Two electrons in LiHe₄⁹⁺, with neighbouring nuclei 0.4 bohr apart

Nuclei of charges 3, 2, 2, 2 and 2 are fixed with the last four 0.4 bohr from the first, along ±x and ±y. In atomic units and in the continuum, an electron has h = −∇²/2 − Σ Zₖ/rₖ. Bound the lowest level E of H = h₁ + h₂ + 1/r₁₂.

Final and intermediate bounds are rounded outwards (lower ones down, upper ones up). Gaps come from the printed bounds.

1. The united atom. Sharing the kinetic energy and the repulsion as 3/11, 2/11, 2/11, 2/11, 2/11 makes H an average of ions of charge 11. Their bare ground state has ⟨r₁₂⟩ = 35/176, so Bazley's projection gives E ≥ −121 + min(176/35, 363/8) = −4059/35 ≥ −115.98.

2. The two lowest levels e₁ and e₂ of h. With K = (κ² − ∇²)/2, each 1/rₖ is K/κ on e^(−κrₖ) and at most K/(2κ) on its K-orthogonal complement (Coulomb Sturmians). In K's inner product their normalized overlap is S = (1 + κd)e^(−κd) at distance d. So h's nth level is at least −κ²/2 if Σ Zₖ + λₙ ≤ 2κ, where λₙ is the nth largest eigenvalue of SₖₗZₗ.
At κ = 7.38, S is at most 0.2065 (d = 0.4), 0.0796 (d = 0.4√2) and 0.0189 (d = 0.8), and λ₁ is at most the largest row sum with the weights 1, 0.45, 0.45, 0.45, 0.45:
nucleus 1: 3 + 3.6·0.2065 ≤ 3.744
nuclei 2, 3, 4 and 5: 2 + (3·0.2065 + 1.8·0.0796 + 0.9·0.0189)/0.45 ≤ 3.733
As 11 + 3.744 ≤ 2·7.38, e₁ ≥ −7.38²/2 ≥ −27.24.
At κ = 6.75, S, rounded up by less than 0.001, is 0.249, 0.106 and 0.029, and by interlacing λ₂ is at most the largest absolute row sum after removing nucleus 1:
nuclei 2, 3, 4 and 5: 2 + 4·0.106 + 2·0.029 = 2.482
As 11 + 2.482 ≤ 2·6.75, e₂ ≥ −22.79. Without repulsion, E ≥ −2·27.24 = −54.48.

3. Projecting on the unknown orbital. With Δ = e₂ − e₁, the dipole sum rule limits each coordinate's variance in h's ground state to 1/(2Δ), so ⟨r₁₂⟩ ≤ √(3/Δ) for two electrons in it. Bazley's bound 2e₁ + min(√(Δ/3), Δ) rises with both levels, so their lower bounds may stand in.
E ≥ −2·27.24 + min(√(4.45/3), 4.45) ≥ −53.27.

4. A trial state. Put both electrons in (1 + s)e^(−s) at nucleus 1, with s = 6r. Its kinetic energy is (3/14)·6², its self-repulsion is (5373/12544)·6, and its potential is 6·v(s), with v = 1/s − (1/s + 19/14 + 5s/7 + s²/7)e^(−2s).
Charge 3 at the centre: v = 9/14.
Charge 8 at distance 0.4: s = 2.4 and v ≥ 0.38118.
So E ≤ (3/7)·6² − 12·(3·(9/14) + 8·0.38118) + (5373/12544)·6 ≤ −41.73.

Result: −53.27 ≤ E ≤ −41.73. Relative to the trial state's total binding, 41.73, the gaps are 178% (united atom), 30.6% (no repulsion) and 27.7% (sum rule). A Gaussian basis gives e₁ ≈ −22.54 and e₂ ≈ −13.36 (uncertified), with which step 3 would give −43.33.

Second case. Nuclei of charges 3, 2, 2, 2 and 2 are fixed with the last four 0.6 bohr from the first, along ±x and ±y.

1. The united atom. As in the last case.

2. The two lowest levels e₁ and e₂ of h.
At κ = 7.08, S is at most 0.0751 (d = 0.6), 0.0173 (d = 0.6√2) and 0.0020 (d = 1.2), and λ₁ is at most the largest row sum with the weights 1, 0.21, 0.21, 0.21, 0.21:
nucleus 1: 3 + 1.68·0.0751 ≤ 3.127
nuclei 2, 3, 4 and 5: 2 + (3·0.0751 + 0.84·0.0173 + 0.42·0.0020)/0.21 ≤ 3.147
As 11 + 3.147 ≤ 2·7.08, e₁ ≥ −7.08²/2 ≥ −25.07.
At κ = 6.56, S, rounded up by less than 0.001, is 0.097, 0.026 and 0.004, and by interlacing λ₂ is at most the largest absolute row sum after removing nucleus 1:
nuclei 2, 3, 4 and 5: 2 + 4·0.026 + 2·0.004 = 2.112
As 11 + 2.112 ≤ 2·6.56, e₂ ≥ −21.52. Without repulsion, E ≥ −2·25.07 = −50.14.

3. Projecting on the unknown orbital.
E ≥ −2·25.07 + min(√(3.55/3), 3.55) ≥ −49.06.

4. A trial state. Put both electrons in (2 + s)e^(−s) at nucleus 1, with s = 4.5r. Its kinetic energy is (7/26)·4.5², its self-repulsion is (20405/43264)·4.5, and its potential is 4.5·v(s), with v = 1/s − (1/s + 33/26 + 7s/13 + s²/13)e^(−2s).
Charge 3 at the centre: v = 19/26.
Charge 8 at distance 0.6: s = 2.7 and v ≥ 0.35386.
So E ≤ (7/13)·4.5² − 9·(3·(19/26) + 8·0.35386) + (20405/43264)·4.5 ≤ −32.18.

Result: −49.06 ≤ E ≤ −32.18. Relative to the trial state's total binding, 32.18, the gaps are 260% (united atom), 55.8% (no repulsion) and 52.5% (sum rule). A Gaussian basis gives e₁ ≈ −17.44 and e₂ ≈ −11.48 (uncertified), with which step 3 would give −33.47.